Free energy of a spin-3/2 Heisenberg cluster of six sites

Quantum spins a, b, c, d, e, f of size 3/2 have H = ΣJ S·S′ = a·b + a·c + b·d + b·f + c·d + c·f − (a·e + b·c). With ħ and Boltzmann's constant 1, bound F = −T ln Z at T = 3.

Bounds are rounded outwards (lower ones down, upper ones up), and the gaps between them come from the printed numbers.

There are 4⁶ = 4096 states. With X = S(S + 1) = 15/4, the means mₙ of Hⁿ over them are m₁ = 0, m₂ = ΣJ²XX′/3 = (6×(15/4)² + 2×(15/4)²)/3 = 75/2 and, with three triangles, abc, bcd and bcf, m₃ = (2/3)ΣΠ(JX) − ΣJ³XX′/6 = (2/3)(−3×3375/64) − (225/4)/6 = −3675/32. Exact integer traces give the next ones as 138555/32, −4375575/128, 26753265/32, −5257718655/512.

Adding angular momenta, b·(a + d + f) ≥ −33/4, c·(a + d + f) ≥ −33/4, −a·e ≥ −9/4 and −b·c ≥ −9/4, so H ≥ −21. Likewise b·(a + d + f) ≤ 27/4, c·(a + d + f) ≤ 27/4, −a·e ≤ 15/4 and −b·c ≤ 15/4, so H ≤ 21.

Z/4096 is the mean over the spectrum of φ(x) = exp(−(1/3)x), whose derivatives alternate in sign. A Gauss, Radau or Lobatto rule replaces the spectrum by a few weighted nodes with the same first K moments. It fixes none, one or both of those two ends as nodes, and the others are the roots of an orthogonal polynomial. By Hermite's remainder it overestimates Z if it has a node at −21, and otherwise underestimates it.
K = 2: Radau gives (25/319) φ(−21) + (294/319) φ(25/14) ≈ 85.943 + 0.508, so F ≥ −38.333.
   Radau gives (294/319) φ(−25/14) + (25/319) φ(21) ≈ 1.6713 + 0.0001, so F ≤ −26.494.
K = 3: Lobatto gives 0.04863 φ(−21) + 0.9151 φ(0.2846) + 0.03623 φ(21) ≈ 53.33 + 0.83 + 3×10⁻⁵, so F ≥ −36.930.
   Gauss, from the roots of 16x² + 49x − 600, gives 0.37871 φ(−7.8435) + 0.6213 φ(4.781) ≈ 5.1733 + 0.1262, so F ≤ −29.956.
K = 4: Radau, from the roots of 289440x² − 342608x − 8659325, gives 0.01739 φ(−21) + 0.5110 φ(−4.910) + 0.4716 φ(6.093) ≈ 19.07 + 2.63 + 0.06, so F ≥ −34.194.
   Radau, from the roots of 399200x² + 2451568x − 12775325, gives 0.2755 φ(−9.507) + 0.7143 φ(3.366) + 0.01022 φ(21) ≈ 6.552 + 0.233 + 9×10⁻⁶, so F ≤ −30.697.
K = 5: Lobatto, from the roots of x² + 1.637x − 30.72, gives 0.0124027 φ(−21) + 0.4053 φ(−6.421) + 0.5775 φ(4.784) + 0.004762 φ(21) ≈ 13.601 + 3.446 + 0.117 + 4×10⁻⁶, so F ≥ −33.482.
   Gauss, from the roots of x³ + 6.46117x² − 95.6752x − 127.450, gives 0.1125732 φ(−13.04601) + 0.603761 φ(−1.24733) + 0.28367 φ(7.8322) ≈ 8.71041 + 0.91503 + 0.02084, so F ≤ −31.753.
K = 6: Radau, from the roots of x³ + 0.18573x² − 88.247x + 60.295, gives 0.0065491 φ(−21) + 0.20022 φ(−9.8090) + 0.6046 φ(0.6879) + 0.1886 φ(8.935) ≈ 7.1820 + 5.2663 + 0.4807 + 0.0096, so F ≥ −32.634.
   Radau, from the roots of x³ + 10.392x² − 71.534x − 253.25, gives 0.080328 φ(−14.178) + 0.5276 φ(−2.738) + 0.3903 φ(6.524) + 0.001788 φ(21) ≈ 9.064 + 1.314 + 0.044 + 2×10⁻⁶, so F ≤ −31.985.

Twenty traces took 16 s. Gaps are relative to −T ln 4096 − F, which is 7.36 at the last row's midpoint, and some odd K are skipped.
K | F ≥ | F ≤ | gap
6 | −32.634 | −31.985 | 8.8%
7 | −32.476 | −32.226 | 3.4%
8 | −32.348 | −32.270 | 1.1%
9 | −32.329 | −32.305 | 0.33%
10 | −32.3165 | −32.3103 | 0.084%
12 | −32.31426 | −32.31391 | 0.0048%
14 | −32.314140 | −32.314124 | 0.00022%
15 | −32.3141357 | −32.3141331 | 3.5×10⁻⁵%
For the lower bound at K = 6, the bond-by-bond floor −27 gives −33.364, and the floor −20.70 from a certified diagonalization gives −32.607.

The susceptibility has χT = tr M²e^(−H/T)/Z, with M = ΣSᶻ. The same rules bound that trace, on the spectrum weighted by M², and it is divided by the opposite bound on Z. The mean of M² over all states is ΣX/3 = 15/2, that of M²H is (2/9)ΣJXX′ = 25/2, and higher powers of H give 4425/16, 32495/64, 221325/8, −6452435/256. With K = 12:
T | F ≥ | F ≤ | χT ≥ | χT ≤
12 | −101.507 | −101.506 | 6.450 | 6.451
6 | −53.507 | −53.506 | 5.461 | 5.462
3 | −32.315 | −32.313 | 4.211 | 4.213
3/2 | −24.73 | −24.67 | 3.62 | 3.92
3/4 | −22.47 | −21.98 | 1.87 | 7.50